Building a superpotential for a Coulomb potential with delayed screening, one function at a time

In the continuum in three dimensions, H = −½∇² + V(r) in atomic units, with V(r) = −(1/r + 0.4)e^(−0.4r). Bound the lowest level E with ℓ = 0 and with ℓ = 1 by factorizing H. Errors are relative to the binding energy.

Bounds are rounded outwards (lower ones down, upper ones up). Errors come from the printed numbers, unless stated otherwise.

For ℓ = 0 and any φ(r), let A = d/dr − 1/r + φ. On reduced radial functions H = ½A†A + L, where L = V + ½(φ′ + 2φ/r − φ²), so E ≥ inf L (Barta), as A†A ≥ 0. If the solution of Au = 0 has a finite norm and energy, it gives the upper bound ⟨L⟩. Maximizing inf L is a convex problem. Of 27 candidate terms, each step adds the one that does best and can be rounded and proved close to its optimum in interval arithmetic, with near ties going to the shorter formula. A few of the others, picked by rank, are compared with it, using unrounded and uncertified optima. The tables give each step's bounds, L at a few radii, and the time to round and prove the lower bound. Errors are measured from the middle of the node count's interval.

1. Alone, a constant leaves an error of 17%. Using 1/(5 + r) instead would make it 1.4 times as large, and using e^(−0.2r) instead would make it 1.6 times as large. With φ = 1, L = 1/r − 0.5 − e^(−0.4r)/r − 0.4e^(−0.4r) ≥ −0.5, tightest at r = 0 and ∞. Here u = r exp(−r).
2. Adding 1/(5 + r) removes 70% of the error. That gain would be 98% as large with e^(−0.2r), 32% with 1/r and under 1% with r e^(−r). With φ = 0.94 + 0.6/(5 + r), L = 0.94/r − 0.4418 + 0.6/(r(5 + r)) − 0.564/(5 + r) − e^(−0.4r)/r − 0.4e^(−0.4r) − 0.48/(5 + r)² ≥ −0.449, tightest at r ≈ 0.91. Here u = r (5 + r)^(−0.6) exp(−0.94r).
3. Adding e^(−0.5r) removes 99% of the error. That gain would be 98% as large with r e^(−0.2r), 82% with r/(25 + r²) and under 1% with 1/r. With φ = 0.9124 + 1.54/(5 + r) − 0.22039e^(−0.5r), L = 0.9124/r − 0.41623688 + 1.54/(r(5 + r)) − 1.405096/(5 + r) − e^(−0.4r)/r − 0.4e^(−0.4r) − 0.22039e^(−0.5r)/r + 0.256181336e^(−0.5r) − 1.9558/(5 + r)² + 0.3394006e^(−0.5r)/(5 + r) − 0.02428587605e^(−r) ≥ −0.42706, tightest at r ≈ 1.2.
4. Adding r/(4 + r²) removes 80% of the error. That gain would be 102% as large with r e^(−0.25r²) (which couldn't be rounded and proved close to its optimum). With φ = 0.9095 + 1.618/(5 + r) − 0.2331e^(−0.5r) − 0.01112r/(4 + r²), φ′ = −1.618/(5 + r)² + 0.11655e^(−0.5r) + 0.01112(2 + r)(r − 2)/(4 + r²)² and L ≥ −0.426885, tightest at r ≈ 0.77 and 2.2.

A validated node count gives −0.426842276 < E < −0.426842275.
step | lower | error | upper | error | L(0.2) | L(0.64) | L(1.3) | L(2.2) | L(4) | time
1 | −0.5 | 17% | −0.42592 | 0.22% | −0.485 | −0.457 | −0.426 | −0.400 | −0.381 | 7 ms
2 | −0.449 | 5.2% | −0.42654 | 0.071% | −0.276 | −0.441 | −0.442 | −0.419 | −0.390 | 40 ms
3 | −0.42706 | 0.051% | −0.42684193 | 0.000081% | −0.42695 | −0.42698 | −0.42706 | −0.42669 | −0.42499 | 0.1 s
4 | −0.426885 | 0.010% | −0.426842255 | 4.8×10⁻⁶% | −0.426666 | −0.426878 | −0.426859 | −0.426883 | −0.426338 | 0.2 s

Refitting without one term multiplies the final unrounded error by 61 (a constant), 150 (1/(5 + r)), 110 (e^(−0.5r)) and 5.1 (r/(4 + r²)).

For ℓ = 1, L = V + ½(φ′ + 4φ/r − φ²).

1. Alone, e^(−0.05r) leaves an error of 29%. Using 1/(20 + r) instead would make it 1.1 times as large, and using 1/√r instead would make it 8.2 times as large. With φ = 0.64e^(−0.05r), L = 1.28e^(−0.05r)/r − 0.016e^(−0.05r) − 0.2048e^(−0.1r) − e^(−0.4r)/r − 0.4e^(−0.4r) ≥ −0.0199, tightest at r ≈ 3.6.
2. Adding r/(25 + r²) removes 88% of the error. That gain would be 99% as large with r e^(−r). With φ = 0.543e^(−0.05r) + 0.66r/(25 + r²), L = 1.086e^(−0.05r)/r − 0.013575e^(−0.05r) − 0.1474245e^(−0.1r) − e^(−0.4r)/r − 0.4e^(−0.4r) + 1.65/(25 + r²) − 0.35838r e^(−0.05r)/(25 + r²) − 0.8778r²/(25 + r²)² ≥ −0.01592, tightest at r ≈ 2.3 and 7.4.
3. Adding e^(−r) removes 64% of the error. That gain would be 40% as large with r e^(−0.2r). With φ = 0.553e^(−0.05r) + 0.568r/(25 + r²) − 0.053e^(−r), φ′ = −0.02765e^(−0.05r) − 0.568(5 + r)(r − 5)/(25 + r²)² + 0.053e^(−r) and L ≥ −0.01559, tightest at r ≈ 2.2 and 6.3.

A validated node count gives −0.015402 < E < −0.015401.
step | lower | error | upper | error | L(1) | L(2.8) | L(5) | L(8.4) | L(20) | time
1 | −0.0199 | 29% | u ∉ L² | – | 0.0786 | −0.0183 | −0.0185 | −0.0168 | −0.0102 | 20 ms
2 | −0.01592 | 3.4% | u ∉ L² | – | −0.00267 | −0.01578 | −0.01572 | −0.01586 | −0.00939 | 50 ms
3 | −0.01559 | 1.2% | u ∉ L² | – | −0.01460 | −0.01556 | −0.01558 | −0.01552 | −0.00930 | 90 ms

At step 2 the dual optimum (uncertified), the lowest-energy distribution that these terms can't rule out, puts probabilities 0.339 and 0.661 at r ≈ 2.35 and 7.37. Its ⟨r⟩ ≈ 5.67 and ⟨V⟩ ≈ −0.128 compare with the true 5.59 and −0.129.